Weighted clusters for the SU(4) Heisenberg model on a bond-depleted square lattice, J = (1, 0.6, 1, 0.5)

SU(4) spins, each with four colours, sit on an infinite square lattice with 1/4 of its bonds removed. Its 2D cell has four sites (A1, A2, B1, B2), and A1(1,0) is A1 shifted by (1,0) cells. Each cell's six bonds form four symmetry classes:
class 1, J₁ = 1: A1–A1(1,0), A2–A2(1,0) (making chains)
class 2, J₂ = 0.6: A1–B2, A2–B1 (making dimers)
class 3, J₃ = 1: A1–A2 (making dimers)
class 4, J₄ = 0.5: B1–B2(0,1) (making dimers)
H = Σ J Pᵢⱼ counts each bond once. Pᵢⱼ swaps two sites' colours. Bound the ground-state energy per site, e.

Bounds are rounded outwards (lower ones down, upper ones up). Unless stated otherwise, gaps and percentages come from the printed numbers.

Let p₁, p₂, p₃, p₄ be the means of ⟨P⟩ over each class. Then e = 0.5 p₁ + 0.3 p₂ + 0.25 p₃ + 0.125 p₄. The contents of Young diagrams with at most four rows show p₂ ≥ −1 on a bond, p₄ ≥ −1 on a bond and 2p₁ + p₂ + p₃ ≥ −3 on a four-arm star (A1, A2, B2, A1(1,0), A1(−1,0)). Multiplying by 0.05, 0.125 and 0.25 and summing gives e ≥ −0.9250.

Any state bounds e from above. These repeat a unit along the given cell vectors, perhaps with commuting or disjoint gates on top, so that interval arithmetic can evaluate them on the infinite lattice.
optimized unit | repeated by | e ≤
eight unentangled spins | (2,0) (0,1) | 10⁻⁶
one 8-site cluster | (2,0) (0,1) | −0.4872
one 8-site cluster joined by four 2-site gates | (2,0) (0,1) | −0.5560

For Anderson's cluster bound, spread one cell's total couplings, 2 for p₁, 1.2 for p₂, 1 for p₃ and 0.5 for p₄, over the matching terms in a cluster, to make an operator W. Averaged over its symmetry copies, ⟨W⟩ = 4e in the ground state, so e ≥ λ/4 for its lowest eigenvalue λ. The weights can be tuned, and other terms added with weights that cancel over equivalent places, since neither changes that average. These are three of 16 clusters tried with tuned weights, each the best trade-off of bound and simplicity in its size range, except II, picked as a weaker contrast:
I, A1 with its four neighbours and three further sites: A1, A2, B2, B1(0,−1), A1(1,0), A1(−1,0), A2(1,0), A2(−1,0)
II, B1 with its two neighbours and five further sites: B1, A2, B2(0,1), A1(0,1), A2(1,0), A2(−1,0), A1(1,0), A1(−1,0)
III, A1 with its four neighbours and five further sites: A1, A2, B2, B1(0,−1), A1(1,0), A1(−1,0), A2(1,0), A2(−1,0), B2(1,0), B2(−1,0)

The table has certified lower bounds on e, with the number of free weights in brackets. The gap is from a row's best bound to the best trial state's energy, relative to 0.8498, that state's depth below the infinite-temperature energy 0.29375.
cluster | sites | bonds by class | equal weights | tuned weights | added pair terms | added three-site terms | gap | seconds
I | 8 | 4+1+3+1 | −0.8837 | −0.8100 (2) | −0.8082 (4) | −0.8077 (11) | 30% | 1
II | 8 | 2+2+2+1 | −0.9554 | −0.9018 (1) | −0.9004 (3) | −0.9004 (6) | 41% | 0.7
III | 10 | 4+3+3+1 | −0.8179 | −0.7564 (3) | −0.7478 (8) | not run | 23% | 6
On III, tuned weights close 23% of the gap from −0.8179 and added pair terms 3.3%.

Number the sites of III from 1 to 10. Each row's terms share its weight evenly.
for | terms | equal weight | mean in a ground state of that W | tuned weight
p₁ | 1–5, 1–6 | 1 | −0.578 | 1.6
p₁ | 2–7, 2–8 | 1 | −0.887 | 0.4
p₂ | 1–3 | 0.4 | −0.583 | 0.8
p₂ | 5–9, 6–10 | 0.8 | −0.926 | 0.4
p₃ | 1–2 | 1/3 | 0.111 | 0.6
p₃ | 5–7, 6–8 | 2/3 | −0.584 | 0.4
p₄ | 3–4 | 0.5 | −0.962 | 0.5
Equal weights let p₃ be −0.584 on 5–7 but 0.111 on the equivalent 1–2. Tuning gives these two terms the weights 0.20 and 0.60, and both means become −0.462 in a mixture of the tuned W's lowest states. For the Young diagrams [4,3,2,1], [3,3,2,2], [4,2,2,2], [3,3,3,1], [5,2,2,1], W's lowest levels are −3.0269, −3.0229, −3.0141, −2.9898, −2.8727, and no other sector goes below the least of them. With these rounded weights, interval Cholesky factorization proves W ≥ −3.0270, so e ≥ −0.7568. The table's −0.7564 comes from a separate certificate, with the weights tuned to seven decimals.

That optimum still tells apart operators that the lattice makes equivalent. Added terms equalize the sets (a), (b) and (c) in turn, each the best of up to four tried, using three of the five further free weights.
set | added terms | mean just before its turn | weight
(a) | P on 2–3 | 0.256 | 0.03
(a) | P on 7–9, 8–10 | −0.023 | −0.03
(b) | P on 1–7, 1–8 | 0.123 | 0.17
(b) | P on 2–5, 2–6 | −0.023 | −0.17
(c) | P on 1–9, 1–10 | 0.062 | 0.17
(c) | P on 3–5, 3–6 | −0.082 | −0.17
The seven earlier weights are now 1.77, 0.23, 0.94, 0.26, 0.65, 0.35, 0.5. With this rounding, W ≥ −2.9919, so e ≥ −0.7480, a gain of 0.0088. With unrounded weights, the three steps bring 33%, 29% and 38% of the gain. The table's −0.7478 comes from a separate certificate, with all eight free weights tuned to seven decimals.

The best lower bound is the table's entry for III with added pair terms, whose certificate isn't printed. So −0.7478 ≤ e ≤ −0.5560, which is 0.5560 to 0.7478 below the unentangled state's 0.
uncertified mean | optimum of cluster III | best trial state | difference × coefficient in e
p₁ | −0.7263 | −0.2892 | 0.2186
p₂ | −0.5541 | −0.6624 | −0.0325
p₃ | −0.4377 | −0.5228 | −0.0213
p₄ | −0.8714 | −0.6559 | 0.0269
The last column adds up to 0.1917, which differs from cluster III's gap of 0.1918 owing to rounding.

Retuning cluster I, without added terms, at other values of J₄ gives these bounds, beside its uncertified means:
J₄ | e ≥ | p₁ | p₂ | p₃ | p₄
−0.1 | −0.7897 | −0.92 | −0.98 | −0.11 | 0.41
0.1 | −0.7782 | −0.92 | −0.96 | −0.12 | 0.04
0.3 | −0.7858 | −0.91 | −0.90 | −0.14 | −0.32
0.7 | −0.8449 | −0.89 | −0.71 | −0.20 | −0.77
0.9 | −0.8855 | −0.86 | −0.68 | −0.23 | −0.85
1.3 | −0.9749 | −0.82 | −0.64 | −0.27 | −0.93